Stability against breakup of p π⁺ π⁻ π⁻

Four point charges move in continuous three-dimensional space, with H = Σ pᵢ²/2mᵢ + Σᵢ<ⱼ qᵢqⱼ/rᵢⱼ and ħ = 1. Particles 1 to 4 are p, π⁺, π⁻, π⁻, with charges +1, +1, −1, −1 and masses 8.88, 1.321, 1.321, 1.321 in muon masses, so that energies are in muonic hartree. Only Coulomb forces act, and nothing decays. E is the bottom of the spectrum, at zero total momentum, with identical particles symmetric in space. Labels such as 13 name groups of particles. Is there a bound state, and by how much?

All bounds are rounded outwards (lower ones down, upper ones up), with T and the required −V rounded up. Percentages come from the printed numbers and, except the first trial function's, are rounded down.

By the HVZ theorem the continuum starts at the lowest breakup into two fragments. A trial energy proves binding only against lower bounds on those. A fragment with no attraction counts as 0, and a pair with attraction −g/r and ν = 1/mᵢ + 1/mⱼ has −g²/(2ν). Triples are bounded below by a verified local energy (Barta) or by their pairs. Upper bounds come from Gaussians or from their own breakups. Rounded outwards:
13 (p π⁻), 14: g = 1, ν = 1/8.88 + 1/1.321, energy [−0.57497, −0.57496]
23 (π⁺ π⁻), 24: g = 1, ν = 1/1.321 + 1/1.321, energy −0.33025
123 (p π⁺ π⁻), 124: [−0.57596, −0.57496], not shown to be below its pair 13
134 (p π⁻ π⁻): [−0.60629, −0.60305], at least 4.8% below its pair 13
234 (π⁺ π⁻ π⁻): [−0.34790, −0.34610], at least 4.7% below its pair 23

The breakups, up to symmetry, are:
fragments | their charges | energy
13 + 24 | 0, 0 | [−0.90522, −0.90521]
134 + 2 | −1, +1 | [−0.60629, −0.60305]
123 + 4 | +1, −1 | [−0.57596, −0.57496]
234 + 1 | −1, +1 | [−0.34790, −0.34610]
12 + 34 | +2, −2 | 0
The lowest is 13 + 24.

A first trial function is exp(−Σ aᵢⱼrᵢⱼ²), with a₁₃ = a₁₄ = 0.17, a₂₃ = a₂₄ = 0.050 and the rest zero. Its kinetic energy is (3/2)Σaν ≈ (3/2)(2 × 0.17 × 0.8696 + 2 × 0.050 × 1.514) ≈ 0.671. Each ⟨1/r⟩ is √(8/(πΩ)), where Ω is the pair's resistance in a network of conductances aᵢⱼ: Ω₁₂ = 12.94, Ω₁₃ = Ω₁₄ = 5.214, Ω₂₃ = Ω₂₄ = 12.27, Ω₃₄ = 9.091. The potential energy is 0.4436 − 2 × 0.6989 − 2 × 0.4556 + 0.5293 ≈ −1.336. The total, about −0.665, is 27% short of −0.90522.

Sums of such Gaussians, symmetrized and with every aᵢⱼ locally optimized as a random search adds terms, under a growing cap on their widths, give in ball arithmetic the upper bounds U. Margins are relative, and rounded down.
Gaussians | U | margin below −0.90522 | seconds
1 | −0.776 | −14.3% | 0.02
3 | −0.887 | −2.02% | 0.07
8 | −0.926 | 2.29% | 0.2
20 | −0.94034 | 3.87% | 0.9
60 | −0.94314 | 4.18% | 2.7
200 | −0.94337 | 4.21% | 14

U first passes −0.90522 with eight Gaussians. The system is bound, by at least 0.0381. A separate splitting of H into triples gives E ≥ −1.0772, so the binding energy is at most 0.172.

In the last trial state (⟨1/r⟩ is rounded so as to raise the energy, and ⟨r⟩ is uncertified):
pairs | qᵢqⱼ | ⟨1/r⟩ | ⟨r⟩ | ⟨r⟩ of the pair alone
12 | +1 | 0.41093 | 3.14 | –
13, 14 | −1 | 0.82841 | 2.07 | 1.30
23, 24 | −1 | 0.53277 | 2.81 | 2.27
34 | +1 | 0.42473 | 3.13 | –
Its potential energy is thus V ≤ −1.8867, and its kinetic energy is found to be T ≤ 0.74433/m₁ + 0.23276/m₂ + 0.45136/m₃ + 0.45136/m₄. For other masses the same state, best dilated, gives E ≤ −V²/(4T). That proves binding if it's below each breakup whose fragments don't have opposite charges, since a 1/r tail binds any that do. For example:
change | T | E ≤ | those breakups ≥ | verdict
m₁ × 0.8 | 0.96434 | −0.9228 | −0.8872 (13 + 24) | bound
m₁ × 1.25 | 0.92662 | −0.9603 | −0.9206 (13 + 24) | bound
m₂ × 0.8 | 0.98744 | −0.9012 | −0.8686 (13 + 24) | bound
m₂ × 1.25 | 0.90815 | −0.9799 | −0.9420 (13 + 24) | bound
m₃ × 0.8 | 1.0289 | −0.8649 | −0.8686 (14 + 23) | undecided
m₃ × 1.25 | 0.87505 | −1.0169 | −1.0265 (13 + 24) | undecided
m₃ and m₄ × 0.8 | 1.1143 | −0.7986 | −0.7658 (13 + 24) | bound
m₃ and m₄ × 1.25 | 0.80671 | −1.1031 | −1.0632 (13 + 24) | bound
At the original masses it's enough that −V ≥ 1.8483 > √(4 × 0.94339 × 0.90522). The repulsions add up to at most 0.8357 and can only raise thresholds, so they could all be 4.5% stronger.

Suppose that only one level of the trial state's symmetry lay below ρ = −0.90522, which isn't proved. With the state's variance of 0.0176 and ρ − U ≥ 0.0381, Temple's inequality would give E ≥ −0.9433742 − 0.0176/0.0381 ≥ −1.406, no better than −1.0772. A further calculation, which weights the residual by the inverse kinetic energy (Lehmann and Goerisch), would give −0.943867. Without the hypothesis, this shows only that some level lies between that value and ρ.